Pairing of 12 active electrons in shells of a circular disc: quasi-spin bounds

Above nine frozen levels, the model keeps four levels at ε = 0, 1.8, 2.2, 2.6 (in model units), with room for Ω = 2, 2, 2, 2 time-reversed pairs. All 12 electrons are paired (seniority 0). With p_j pairs in level j, and S₊ = Σ S_j₊ creating a pair in any state,
H = 3.6 p₂ + 4.4 p₃ + 5.2 p₄ − G S₊S₋, G = 0.15.
Bound the lowest energy E in this sector.

Bounds are rounded outwards (lower ones down, upper ones up), and the terms that go into them to the safe side. Gaps come from the printed numbers, unless stated otherwise.

The levels are quasi-spins 1, 1, 1, 1, with S_j₊S_j₋ = p_j(Ω_j − p_j + 1). The Fermi sea p = (2, 2, 2, 0) gives E ≤ 16 − 0.15·(2·1 + 2·1 + 2·1) = 15.1. The total quasi-spin is ≤ 4, so its Casimir gives S₊S₋ ≤ 6·3 = 18 and E ≥ 16 − 0.15·18 = 13.3. The state φ that attains 18 fills each level to 3/4, and has energy (3/4)·26.4 − 2.7 ≤ 17.100.

Schur complement. The state φ draws 6 of 8 places without replacement, so its energy variance is (6·2/7)·[118.72/8 − (26.4/8)²] ≤ 6.7715. Orthogonal to φ the quasi-spin is ≤ 3, so S₊S₋ ≤ 5·2 and H ≥ 16 − 0.15·10 = 14.5. The lower root of (17.1 − E)(14.5 − E) = 6.7715 gives E ≥ 12.891.

Hole pairs as bosons. The full levels have Σ 2ε_jΩ_j = 26.4, and S₊S₋ = S₋S₊ + 4. Since Ω_j − p_j ≥ S_j₋S_j₊/Ω_j, Cauchy–Schwarz shows that each of the 2 missing pairs takes away at most z, for any z > 5.2 with G Σ Ω_j/(z − 2ε_j) ≤ 1. At z = 5.7187 that sum is 0.15·(2/5.7187 + 2/2.1187 + 2/1.3187 + 2/0.5187) < 1, so E ≥ 26.4 − 0.6 − 2·5.7187 ≥ 14.362.

Cauchy–Schwarz. Here the hole ordering S₊S₋ = S₋S₊ + 4 does better. With weights w = 0.0572, 0.1826, 0.356, 0.4042 of sum 1, S₋S₊ ≤ Σ S_j₋S_j₊/w_j, so H ≥ Σ f_j(p_j) − 0.6 with convex f_j:
f₁ = −(0.15/0.0572)(p + 1)(2 − p), increments 0, 5.245
f₂ = 3.6 p − (0.15/0.1826)(p + 1)(2 − p), increments 3.600, 5.243
f₃ = 4.4 p − (0.15/0.356)(p + 1)(2 − p), increments 4.400, 5.243
f₄ = 5.2 p − (0.15/0.4042)(p + 1)(2 − p), increments 5.200, 5.942
The 6 smallest increments end at 5.243 (next: 5.245) and give p = (1, 2, 2, 1), so E ≥ −5.2448 + 7.2 + 8.8 + 4.4577 − 0.6 ≥ 14.612.

Barta. No off-diagonal element of H is positive, so E is at least the least local energy Hψ/ψ of any ψ > 0. With the amplitude Π x_j^p_j on each placement of the 6 pairs, Hψ/ψ = Σ 2ε_j p_j − G[6 + (Σ p_j/x_j)(Σ (Ω_j − p_j) x_j)]. For x = 1, 0.37, 0.23, 0.091, the five lowest of the 10 fillings p and the highest are
(2, 2, 2, 0): 16 − 0.15·(6 + 16.1011·0.182) ≥ 14.660
(2, 2, 0, 2): 17.6 − 0.15·(6 + 29.3835·0.46) ≥ 14.672
(2, 0, 2, 2): 19.2 − 0.15·(6 + 32.6737·0.74) ≥ 14.673
(0, 2, 2, 2): 26.4 − 0.15·(6 + 36.0791·2) ≥ 14.676
(2, 1, 1, 2): 18.4 − 0.15·(6 + 31.0286·0.6) ≥ 14.707
(1, 2, 2, 1): 21.2 − 0.15·(6 + 26.0901·1.091) ≥ 16.030
So E ≥ 14.660.

The projected BCS state (S₁₊ + 0.33 S₂₊ + 0.19 S₃₊ + 0.064 S₄₊)⁶|0⟩/6! has a squared norm of about 2.56×10⁻⁵, the t⁶ coefficient of (1 + t)² (1 + 0.1089 t)² (1 + 0.0361 t)² (1 + 0.004096 t)². It has ⟨p⟩ ≈ 1.99, 1.90, 1.70, 0.416 and, from unrounded values, Σ 2ε_j⟨p_j⟩ ≤ 16.46576 and ⟨S₊S₋⟩ ≥ 11.36773, so E ≤ 16.46576 − 0.15·11.36773 ≤ 14.7607. Barta's least and greatest local energies Hψ/ψ for a converged ψ > 0 (10 components, 10 ms) give 14.7572 ≤ E ≤ 14.7573, with ⟨p⟩ ≈ 1.99, 1.90, 1.70, 0.416. That upper bound is a gain of 0.3427 on the sea, of which this projected state misses 0.99%.

The column G = 0.15 gives the gap from each lower bound above to 14.7573, as a share of that gain. The other two use their own gains, and retuned, unrounded bounds.
method | G = 0.0375 | G = 0.15 | G = 0.6 | time
Casimir | 3186% | 425% | 61% | <1 ms
Schur | 11117% | 545% | 24% | <1 ms
bosons | 12% | 115% | 29% | 50 ms
Cauchy–Schwarz | 0.51% | 42% | 29% | 30 ms
Barta | 83% | 28% | 1.9% | 20 ms